A massless particle in a power-law potential: local-energy bounds for a nonlocal operator

In the continuum in three dimensions (ħ = c = 1), H = |p| + V(r), where |p| = √(−∇²) and V = r^(5/4). Bound the lowest level E for ℓ = 0, ℓ = 1 and ℓ = 3. Gaps are relative to the kinetic energy.

Bounds are rounded outwards (lower ones down, upper ones up). Gaps come from the printed numbers.

Dividing out r^ℓ turns each sector into the radial problem in D = 3 + 2ℓ dimensions. The kernel of |p| is negative off the diagonal, so Barta's inequality survives: E ≥ inf L, with L = V + (|p|ψ)/ψ, for any positive ψ. Take ψ = z^h Q(z), with z = a²/(a² + r²), h = (D + 1)/2 and a polynomial Q. Since z^h is the Poisson kernel, |p| acts on it by a derivative in a, and further derivatives give |p|z^(h+j) = z^h Tⱼ(z)/a, with T₀ = 2hz − 1 and Tⱼ₊₁ = Tⱼ + [Tⱼ/2 − (1 − z)(hTⱼ + zTⱼ′)]/(h + j). For each number of terms, a is chosen anew and linear programs choose Q, which is rounded to integers, and interval arithmetic proves each infimum. The tables show L at a few radii, the Ritz upper bound from the same functions, and the gap between the two bounds.

For ℓ = 0, D = 3, and the recursion starts with T₀ = −1 + 4z, T₁ = −1/4 − 2z + 6z², T₂ = −1/8 − z/2 − 3z² + 8z³ and T₃ = −5/64 − z/4 − 3z²/4 − 4z³ + 10z⁴.
- a = 1.2 and Q = 1 give L = V + (−5 + 20z)/6 ≥ 2.08, tightest at r ≈ 1.3. This ψ has ⟨|p|⟩ = 5/4 and ⟨V⟩ ≈ 1.0769.
- a = 1.5 and Q = 3 + 2z give L = V + (−7 + 16z + 24z²)/(3Q) ≥ 2.17, tightest at r ≈ 1.1.
- a = 1 and Q = 13 − 15z + 6z² give L = V + (−10 + 79z − 108z² + 48z³)/Q ≥ 2.208, tightest at r ≈ 0.51 and 1.1.
- a = 1.2 and Q = 3 + 17z − 28z² + 13z³ give L = V + (−1525 − 3600z + 56400z² − 88320z³ + 41600z⁴)/(384Q) ≥ 2.239, tightest at r ≈ 0.58 and 1.4.
- a = 1.5 and Q = 1 + 476z + 2226z² − 5132z³ + 3866z⁴ − 938z⁵ give L ≥ 2.266, tightest at r ≈ 0, 0.78 and 1.7.
terms | L(0.2) | L(0.6) | L(1.2) | L(2.5) | L(6) | lower | upper | gap | lower bound's time
1 | 2.54 | 2.36 | 2.09 | 2.93 | 8.69 | 2.08 | 2.327 | 19% | 6 ms
2 | 2.27 | 2.27 | 2.18 | 3.04 | 8.75 | 2.17 | 2.299 | 10% | 0.1 s
3 | 2.263 | 2.212 | 2.215 | 3.050 | 8.760 | 2.208 | 2.3075 | 7.8% | 0.2 s
4 | 2.368 | 2.241 | 2.249 | 2.774 | 8.248 | 2.239 | 2.2823 | 3.4% | 0.2 s
6 | 2.322 | 2.276 | 2.277 | 2.420 | 4.846 | 2.266 | 2.2817 | 1.2% | 0.2 s
With up to eight terms Ritz reaches 2.2816, which leaves a gap of 1.2% of the kinetic energy, itself about 1.27.

For ℓ = 1, D = 5, and the recursion starts with T₀ = −1 + 6z, T₁ = −1/6 − 2z + 8z², T₂ = −1/16 − 3z/8 − 3z² + 10z³ and T₃ = −1/32 − 3z/20 − 3z²/5 − 4z³ + 12z⁴.
- a = 1.5 and Q = 1 give L = V + (−2 + 12z)/3 ≥ 2.99, tightest at r ≈ 1.5. This ψ has ⟨|p|⟩ = 5/3 and ⟨V⟩ ≈ 1.5123.
- a = 1.5 and Q = 3 − z give L = V + (−17 + 120z − 48z²)/(9Q) ≥ 3.02, tightest at r ≈ 1.4.
- a = 1.2 and Q = 5 − 7z + 3z² give L = V + (−965 + 10290z − 15600z² + 7200z³)/(288Q) ≥ 3.063, tightest at r ≈ 1.4.
- a = 1.5 and Q = 1 + 12021z − 17886z² + 7941z³ give L = V + (−181565 − 2963184z + 23209824z² − 33699840z³ + 15246720z⁴)/(240Q) ≥ 3.106, tightest at r ≈ 0.76 and 1.6.
- a = 2 and Q = 2 − 28z + 172z² − 89z³ − 103z⁴ + 87z⁵ give L ≥ 3.1254, tightest at r ≈ 1.1.
terms | L(0.25) | L(0.8) | L(1.5) | L(3) | L(8) | lower | upper | gap | lower bound's time
1 | 3.40 | 3.20 | 2.99 | 4.08 | 12.92 | 2.99 | 3.179 | 11% | 5 ms
2 | 3.15 | 3.12 | 3.04 | 4.15 | 12.97 | 3.02 | 3.171 | 8.7% | 70 ms
3 | 3.183 | 3.093 | 3.065 | 4.098 | 12.920 | 3.063 | 3.1569 | 5.4% | 0.1 s
4 | 3.245 | 3.107 | 3.107 | 3.732 | 10.704 | 3.106 | 3.1346 | 1.6% | 0.2 s
6 | 3.2010 | 3.1384 | 3.1291 | 3.1924 | 10.697 | 3.1254 | 3.13400 | 0.49% | 0.2 s
With up to eight terms Ritz reaches 3.13399, which leaves a gap of 0.49% of the kinetic energy, itself about 1.74.

For ℓ = 3, D = 9, and the recursion starts with T₀ = −1 + 10z, T₁ = −1/10 − 2z + 12z², T₂ = −1/40 − z/4 − 3z² + 14z³ and T₃ = −1/112 − z/14 − 3z²/7 − 4z³ + 16z⁴.
- a = 2 and Q = 1 give L = V + (−1 + 10z)/2 ≥ 4.34, tightest at r ≈ 1.7. This ψ has ⟨|p|⟩ = 9/4 and ⟨V⟩ ≈ 2.2579.
- a = 1.5 and Q = 9 − 17z + 9z² give L = V + (−301 + 4870z − 9240z² + 5040z³)/(60Q) ≥ 4.386, tightest at r ≈ 0.93 and 1.8.
- a = 2.5 and Q = 1 + 2053z − 21977z² + 86932z³ − 103298z⁴ + 41874z⁵ give L ≥ 4.4428, tightest at r ≈ 0 and 1.5.
- With two or four terms the search removed under 15% of the error, so no bound is listed.
terms | L(0.3) | L(1) | L(2) | L(4) | L(10) | lower | upper | gap | lower bound's time
1 | 4.61 | 4.50 | 4.38 | 6.16 | 17.48 | 4.34 | 4.508 | 6.8% | 5 ms
3 | 5.682 | 4.391 | 4.396 | 6.055 | 17.40 | 4.386 | 4.4654 | 3.2% | 0.1 s
6 | 4.5429 | 4.4661 | 4.4446 | 4.4532 | 16.92 | 4.4428 | 4.44714 | 0.18% | 0.3 s
With up to eight terms Ritz reaches 4.44713, which leaves a gap of 0.18% of the kinetic energy, itself about 2.47.

The step from ℓ = 0 to ℓ = 1 is between 0.843 and 0.868.